Klein–Gordon levels of a spinless particle in the Tietz potential, from both sides

In the continuum in three dimensions (ħ = c = 1, unit mass), (E − V)²ψ = (1 − ∇²)ψ with V = −0.45/(r(1 + 0.005r)²). The less singular solution is taken at r = 0. Bound the lowest positive E for ℓ = 0, ℓ = 1 and ℓ = 2. Errors are relative to the binding energy 1 − E.

Bounds are rounded outwards (lower ones down, upper ones up). Errors come from the printed numbers.

In each sector, and for any φ(r), completing a square gives 1 − ∇² ≥ M = 1 + φ′ + (2ℓ + 2)φ/r − φ². A solution needs (E − V)² ≥ M somewhere, and V ≤ 0, so E ≥ inf L with L = V + √M. From above, a trial energy E < 1 is at or above the level once ⟨(E − V)²⟩ ≥ 1 + ⟨p²⟩ in some state, so any reduced radial function u gives E ≤ ⟨V⟩ + √(1 + ⟨p²⟩ − ⟨V²⟩ + ⟨V⟩²). From a simple start, and with coefficients from convex optimization, each step adds the term that does best and can be rounded and proved in interval arithmetic, with near ties going to the shorter formula. A few of the others, picked by rank, are compared with it, using unrounded and uncertified optima. The tables give L at a few radii, the lower bound's error, and the time to round and prove it. Errors are measured from the middle of a validated node count's interval.

Take ℓ = 0. As V ≥ −0.45/r, N = ½ + √(0.25 − 0.2025) ≈ 0.717945 gives E ≥ N/√(N² + 0.2025) ≥ 0.8473 (3.0%).
1. With φ = 0.285/r + 0.5275, M = 0.203775/r² + 0.754325/r + 0.72174375 and L ≥ 0.8495, tightest at r ≈ 0.41 and ∞.
2. Adding r/(5 + r) removes 81% of the error. That gain would be 95% as large with e^(−0.2r) and 38% with e^(−r). With φ = 0.28206/r + 0.532 − 0.0074r/(5 + r), M = 0.2025021564/r² + 0.76388816/r + 0.716976 − 0.018025512/(5 + r) + 0.0078736r/(5 + r) + 0.0074r/(5 + r)² − 0.00005476r²/(5 + r)² and L ≥ 0.85133, tightest at r ≈ 1.0 and ∞.
3. Adding r/(25 + r²) removes 92% of the error. That gain would be 99% as large with r e^(−0.2r) and 40% with r/(0.5 + r). With φ = 0.282056/r + 0.5312 − 0.0072r/(5 + r) + 0.0253r/(25 + r²), φ′ + 2φ/r = 0.282056/r² + 1.0624/r − 0.0072(15 + 2r)/(5 + r)² + 0.0253(75 + r²)/(25 + r²)² and L ≥ 0.851714, tightest at r ≈ 0.63 and 3.0.
A node count gives 0.85174922 < E < 0.85174924.
step | L(0.1) | L(0.66) | L(1.7) | L(3.4) | L(7) | error | time
1 | 0.8564 | 0.8499 | 0.8515 | 0.8525 | 0.8530 | 1.5% | 60 ms
2 | 0.85265 | 0.85143 | 0.85148 | 0.85211 | 0.85304 | 0.28% | 0.2 s
3 | 0.851870 | 0.851715 | 0.851739 | 0.851720 | 0.852188 | 0.024% | 0.3 s
u = r e^(−0.65r) has ⟨p²⟩ = 0.4225, ⟨V⟩ ≈ −0.2881 and ⟨V²⟩ ≈ 0.1685, so the root is about 1.1563 and E ≤ 0.869 (12%). u = r^0.72 e^(−0.532r) has ⟨p²⟩ ≈ 0.64323636364, ⟨V⟩ ≈ −0.32807577064 and ⟨V²⟩ ≈ 0.35887745038, so the root is about 1.17982737065 and E ≤ 0.8517517 (0.0017%). The Schrödinger level, near 0.9031 with its rest mass, is too high by about 35%.

Take ℓ = 1. As V ≥ −0.45/r, N = ½ + √(2.25 − 0.2025) ≈ 1.93091 gives E ≥ N/√(N² + 0.2025) ≥ 0.9739 (19%).
1. With φ = 0.2/r + 0.2128, M = 0.56/r² + 0.76608/r + 0.95471616 and L ≥ 0.97708, tightest at r ≈ 6.7 and ∞.
2. Adding r/(50 + r) removes 91% of the error. That gain would be 97% as large with e^(−0.02r). With φ = 0.0691/r + 0.229 − 0.0204r/(50 + r), M = 0.20252519/r² + 0.8843522/r + 0.947559 − 0.09918072/(50 + r) + 0.0093432r/(50 + r) + 0.0204r/(50 + r)² − 0.00041616r²/(50 + r)² and L ≥ 0.977984, tightest at r ≈ 8.7.
3. Adding r e^(−0.02r) removes 99% of the error. That gain would be 99% as large with e^(−0.05r). With φ = 0.069092/r + 0.22695 − 0.024r/(50 + r) + 0.0003282r e^(−0.02r), φ′ + 4φ/r = 0.207276/r² + 0.9078/r − 0.048(125 + 2r)/(50 + r)² + 0.000006564(250 − r)e^(−0.02r) and L ≥ 0.97807039, tightest at r ≈ 5.8 and 16.
A node count gives 0.978071255 < E < 0.978071256.
step | L(3) | L(5.8) | L(9.9) | L(16) | L(30) | error | time
1 | 0.98236 | 0.97718 | 0.97746 | 0.97828 | 0.97905 | 4.5% | 60 ms
2 | 0.978467 | 0.978049 | 0.977990 | 0.978102 | 0.978387 | 0.40% | 0.1 s
3 | 0.97807512 | 0.97807041 | 0.97807103 | 0.97807040 | 0.9780892 | 0.0039% | 0.3 s
u = r² e^(−0.23r) has ⟨p²⟩ = 0.0529, ⟨V⟩ ≈ −0.0475877 and ⟨V²⟩ ≈ 0.0031507, so the root is about 1.0256773 and E ≤ 0.978090 (0.085%). u = r^1.92 e^(−0.224r) has ⟨p²⟩ ≈ 0.054475117, ⟨V⟩ ≈ −0.048335672 and ⟨V²⟩ ≈ 0.003299973, so the root is about 1.026407074 and E ≤ 0.97807141 (0.00070%).

Take ℓ = 2. As V ≥ −0.45/r, N = ½ + √(6.25 − 0.2025) ≈ 2.95917 gives E ≥ N/√(N² + 0.2025) ≥ 0.98863 (51%).
1. With φ = 0.4/r + 0.127, M = 1.84/r² + 0.6604/r + 0.983871 and L ≥ 0.9919, tightest at r ≈ 15 and ∞.
2. Adding r/(100 + r) removes 96% of the error. That gain would be 96% as large with e^(−0.01r). With φ = 0.041/r + 0.1517 − 0.029r/(100 + r), M = 0.203319/r² + 0.8977606/r + 0.97698711 − 0.200622/(100 + r) + 0.0087986r/(100 + r) + 0.029r/(100 + r)² − 0.000841r²/(100 + r)² and L ≥ 0.992441, tightest at r ≈ 19 and ∞.
3. Adding e^(−0.02r) removes 98% of the error. That gain would be 99.7% as large with r e^(−0.01r). With φ = 0.04084/r + 0.168 − 0.05595r/(100 + r) − 0.017655e^(−0.02r), φ′ + 6φ/r = 0.2042/r² + 1.008/r − 0.1119(350 + 3r)/(100 + r)² + 0.0003531(r − 300)e^(−0.02r)/r and L ≥ 0.99246596, tightest at r ≈ 15 and 32.
A node count gives 0.992466425 < E < 0.992466426.
step | L(8) | L(15) | L(22) | L(33) | L(50) | error | time
1 | 0.99450 | 0.99192 | 0.99221 | 0.99274 | 0.99315 | 7.5% | 70 ms
2 | 0.992596 | 0.992452 | 0.992444 | 0.992477 | 0.992534 | 0.34% | 0.1 s
3 | 0.99246963 | 0.99246599 | 0.99246621 | 0.99246597 | 0.99247039 | 0.0062% | 0.3 s
u = r³ e^(−0.15r) has ⟨p²⟩ = 9/400 = 0.0225, ⟨V⟩ ≈ −0.01866942 and ⟨V²⟩ ≈ 0.00044604, so the root is about 1.01113921 and E ≤ 0.9924698 (0.045%). u = r^2.92 e^(−0.144r) has ⟨p²⟩ ≈ 0.021891000, ⟨V⟩ ≈ −0.018371080 and ⟨V²⟩ ≈ 0.000435405, so the root is about 1.010837817 and E ≤ 0.99246674 (0.0042%).

Without the node counts, the best bounds above put the steps from one of these levels to the next between 0.126318 and 0.126358, and between 0.0143945 and 0.0143964.